Bose–Bose mixture on the three-dimensional Lieb lattice at filling 1/2 + 1/2

Each site of the infinite three-dimensional Lieb lattice (A sites at the corners of cubes and B sites on their edges) holds any number of bosons a and b, with n = n_a + n_b. An A site (1/4 of all) has 6 neighbours, and a B site has 2 neighbours.
H = −Σ_⟨ij⟩ K_ij + Σ u_i, with K_ij = a_i†a_j + ¼b_i†b_j + h.c. and u = n_a(n_a − 1) + n_b(n_b − 1) + (3/2)n_a n_b.
Bound e, the lowest energy per site at mean density ⟨n_a⟩ = 1/2 and ⟨n_b⟩ = 1/2.

Bounds and percentage ranges are rounded outwards (lower ends down, upper ends up). Gaps and other percentages come from the printed numbers.

Anderson's bound writes H as a sum of overlapping cluster Hamiltonians h, each at least its lowest level. A chemical potential handles the density: replacing u by v = u + 1.84n_a − 0.38n_b shifts e by 0.73. Each h conserves N = Σ n, so small N can be diagonalized (levels at or near the minimum are rounded down, to certified floors). For the tail of large N, h is bounded by a sum of one-site floors, since K_ij ≤ κ_i + κ_j with κ = n_a + ¼n_b, and minimizing over the composition gives u ≥ (7/8)n² − n. Of the coefficients of n_a and n_b, the lower is used for n.
A bond, from A to B, has h = −K₁₂ + (1/6)v₁ + ½v₂. On |0, ab⟩, |b, a⟩, |a, b⟩, |ab, 0⟩ it is [1.48, −1/4, −1, 0; −1/4, 257/300, 0, −1; −1, 0, 7/60, −1/4; 0, −1, −1/4, 37/75]. For N = 0…7 the lowest levels, with their (N_a, N_b), are 0, −0.433 (1, 0), −0.6248 (1, 1), −0.624 (2, 1), −0.39 (2, 2), 0.043 (3, 2), 0.717 (3, 3), 1.582 (4, 3). For whole n the floor is (7/48)n² − 0.86n ≥ n − 5.91 on A and 0.4375n² − 0.94n ≥ n − 2.13 on B, so h ≥ N − 8.04, which is at least −0.04 from N = 8 on. So e ≥ −0.73 + 3/2 × (−0.6248) ≥ −1.668.

Trial states bound e from above. The best Gutzwiller product of one-site states that was found has probabilities P(0), P(1), … ≈ 0.173, 0.427, 0.299, 0.087, 0.013, 0.001, <0.001, … with |⟨a⟩| = 0.92 and |⟨b⟩| = 0.66 on A, and 0.295, 0.540, 0.150, 0.014, 0.001, <0.001, … with |⟨a⟩| = 0.60 and |⟨b⟩| = 0.62 on B. From its unrounded amplitudes, on-site energy 0.532 and hopping −1.952 give e ≤ −1.420. Products of clusters of 2 and 1 sites, holding 1/6 of the bonds, give −1.423.

In the table, a cluster's bonds first have equal weights within a class, each with its share of its ends. Then each u, n_a, n_b and bond gets its own weight. The chemical potential is optimized for every entry. Sectors up to the listed N are certified one by one, on symmetric states, which hold the lowest level by Perron–Frobenius. Gaps from the reweighted bounds to −1.423 are relative to T = 1.95, the size of the hopping energy in the cluster product.
clusters | sites | N ≤ | states in the largest sector | e ≥ (equal) | e ≥ (reweighted) | gap | seconds
bonds | 2 | 18 | 100 | −1.667 | −1.667 | 13% | 0.8
pairs of adjacent bonds | 3, 3 | 13 | 512 | −1.591 | −1.569 | 7.5% | 4

Once averaged over the lattice's symmetries, a state has the same ⟨n⟩, ⟨u⟩ and ⟨K⟩ throughout each class, and reweighting exploits that. The optimum of the equally weighted pairs of adjacent bonds has these uncertified averages:
part | averages | its best share of the class's u or K
α: 1 A site of degree 2 | ⟨n⟩ = 1.34, ⟨u⟩ = 0.89 | 0.01
β: 2 B sites of degree 1 | ⟨n⟩ = 0.83, ⟨u⟩ = 0.22 | <0.01
2 bonds α–β | ⟨K⟩ = 1.40 | <0.01
γ: 1 B site of degree 2 | ⟨n⟩ = 0.92, ⟨u⟩ = 0.30 | 1.00
δ: 2 A sites of degree 1 | ⟨n⟩ = 1.43, ⟨u⟩ = 0.99 | 0.99
2 bonds γ–δ | ⟨K⟩ = 1.30 | 1.00
After reweighting, and leaving out any cluster whose bonds get almost no weight, ⟨u⟩ = 0.90 on A sites, ⟨u⟩ = 0.29 on B sites and ⟨K⟩ = 1.34 on bonds. Leaving the weights of n, of u or of the bonds unoptimized gives −1.585, −1.587 or −1.585. With all weights free, also making equivalent sites agree on every P(n) up to n = 4 gives −1.568. Thus −1.568 ≤ e ≤ −1.423, and the Gutzwiller bound is too high by 0.15% to 7.6% of T.

With the hopping scaled by s, using reweighted pairs of adjacent bonds:
s | e ≥ | Gutzwiller e ≤
1/4 | −0.198 | −0.107
1/2 | −0.611 | −0.491
3/4 | −1.076 | −0.941
5/4 | −2.077 | −1.915
3/2 | −2.594 | −2.420
2 | −3.643 | −3.450
As e is concave in s, the true hopping energy at s = 1 is at least (−3.643 + 1.423)/1 = −2.22 and at most (−1.423 + 0.198)/0.75 < −1.633.